Sum-rule bounds on the polarizability of H₂PN

H₂PN is planar (yz), with P–N in that order along the twofold axis z. It has P–H = 1.43 Å, P–N = 1.52 Å and ∠HPN = 128°. Ĥ is the Coulomb Hamiltonian of 8 electrons (16 more are frozen) in 8 orbitals: 2b₂² 7a₁² 2b₁² 3b₂² of Hartree–Fock (RHF) in aug-cc-pVDZ, and the 4 virtual combinations spanning their coupled response to an electric field along z. Its rounded integrals define a finite-basis problem, not the continuum one. Energies are in Eh, with totals counted from E(RHF) = −396.239 Eh. The Fock levels are 2b₂ −0.602 (49% on H), 7a₁ −0.504 (78% on N), 2b₁ −0.412 (62% on P), 3b₂ −0.398 (82% on N), v₁ 0.050, v₂ 0.211, v₃ 0.233 and v₄ 0.412. Percentages are uncertified weights of orbitals on sets of like atoms and, below, of vectors in excitations i → a of the RHF determinant (only the largest are listed).

ψ is the lowest of 492 ¹A₁ states (in C₂v). An excited state n, at ω above it, has strength s = |⟨n|Z|ψ⟩|², where Z sums the electrons' coordinates. Bound α_zz = 2Σs/ω in atomic units, from the sums m_k = Σsωᵏ, which are expectation values in ψ, and a sharp floor under ω. Bounds are rounded outwards. Widths are taken from the printed bounds; other table entries, intermediate steps and diagnostics use unrounded values.

Z takes ψ into 491 excited ¹A₁ states, as 33% 2b₁ → v₁, 28% 7a₁ → v₂ and 27% 3b₂ → v₃. The lowest (77% 2b₁ → v₁) has ω ≥ Δ = 0.271. Both ψ and Δ come from an untimed diagonalization, and are then verified. The sums are m₀ = 8.09631, m₁ = 3.49408, m₂ = 1.59719 and m₃ = 0.802418. Putting every ω at Δ gives Unsöld's α_zz ≤ 2m₀/Δ = 16.193/0.271 ≈ 59.8. The mean is a₁ = m₁/m₀ = 0.43156, so by convexity α_zz ≥ 16.193/0.43156 ≈ 37.5. With the variance b₁² = m₂/m₀ − a₁² ≈ 0.01103, the worst case is a 2×2 matrix with elements a₁, b₁ and a* that has one level at Δ. That needs a* = 0.271 + 0.01103/(0.43156 − 0.271) ≈ 0.3397, so α_zz ≤ 16.193/(0.43156 − 0.01103/0.3397) ≈ 40.6. From m₃ the true element is a₂ ≈ 0.8357, and 16.193/(0.43156 − 0.01103/0.8357) ≈ 38.70 is a lower bound again. In general the sums through m_2k fix k Lanczos steps, and α_zz = 2m₀/(a₁ − b₁²/(a₂ − b₂²/…)). As the derivatives of 1/ω alternate in sign, this is too low when cut off after a_k (Gauss), and too high when closed by the a* that puts a pole at Δ (Radau):
k | a_k | b_k | a* | α_zz ≥ | ≤ | width/middle
1 | 0.4316 | 0.1050 | 0.3397 | 37.5 | 40.6 | 7.9%
2 | 0.8357 | 0.4129 | 0.6148 | 38.70 | 39.32 | 1.6%
3 | 1.056 | 0.5711 | 1.011 | 38.99 | 39.19 | 0.51%
4 | 1.571 | 0.6544 | 1.036 | 39.094 | 39.147 | 0.14%
5 | 1.665 | 0.8276 | 1.360 | 39.121 | 39.139 | 0.046%
6 | 2.235 | 1.162 | 1.814 | 39.1294 | 39.1358 | 0.016%

The 6 steps take 0.6 ms. At k = 2, Gauss puts the rounded strengths 7.640 at 0.406 and 0.456 at 0.861, and Radau 1.206 at 0.271, 6.785 at 0.449 and 0.105 at 1.162. The uncertified spectrum's main lines are 0.666 at 0.271 (77% 2b₁ → v₁), 2.47 at 0.385 (62% 3b₂ → v₃) and 3.86 at 0.443 (83% 7a₁ → v₂). Radau's pole at Δ gives 23% of its bound, and the real level 13% of α_zz. The upper side has 30% of the unrounded slack. The oscillator strengths sum to 2m₁ = 6.99, against 8 active electrons.

For comparison, coupled Hartree–Fock with all electrons and all of aug-cc-pVDZ gives α_zz = 44.7 (uncertified). At a frequency ν < 0.271, 2/ω becomes 1/(ω − ν) + 1/(ω + ν). At k = 6, the ν² coefficient of α_zz lies in [255.7, 257.1], and α_zz(ν) in:
ν | k = 1 | k = 2 | k = 6
0.081 | [38.8, 43.0] | [40.27, 41.22] | [40.896, 40.915]
0.16 | [43.4, 52.8] | [45.6, 48.5] | [47.34, 47.50]
0.24 | [54.3, 112.5] | [59.0, 83.9] | [68.6, 74.0]

Changing P–N from 1.52 Å, with new orbitals:
P–N | Δ | m₀ | a₁ | b₁ | α_zz at k = 1 | at k = 6
1.30 Å | 0.319 | 7.079 | 0.4485 | 0.102 | [31.5, 33.5] | [32.4240, 32.4265]
1.80 Å | 0.215 | 9.205 | 0.4131 | 0.117 | [44.5, 50.5] | [48.529, 48.545]
2.10 Å | 0.152 | 10.19 | 0.3804 | 0.127 | [53.5, 66.2] | [63.054, 63.082]
2.40 Å | 0.104 | 10.97 | 0.3453 | 0.119 | [63.5, 85.2] | [77.982, 78.064]

So α_zz rises at each step from 1.30 Å to 2.40 Å.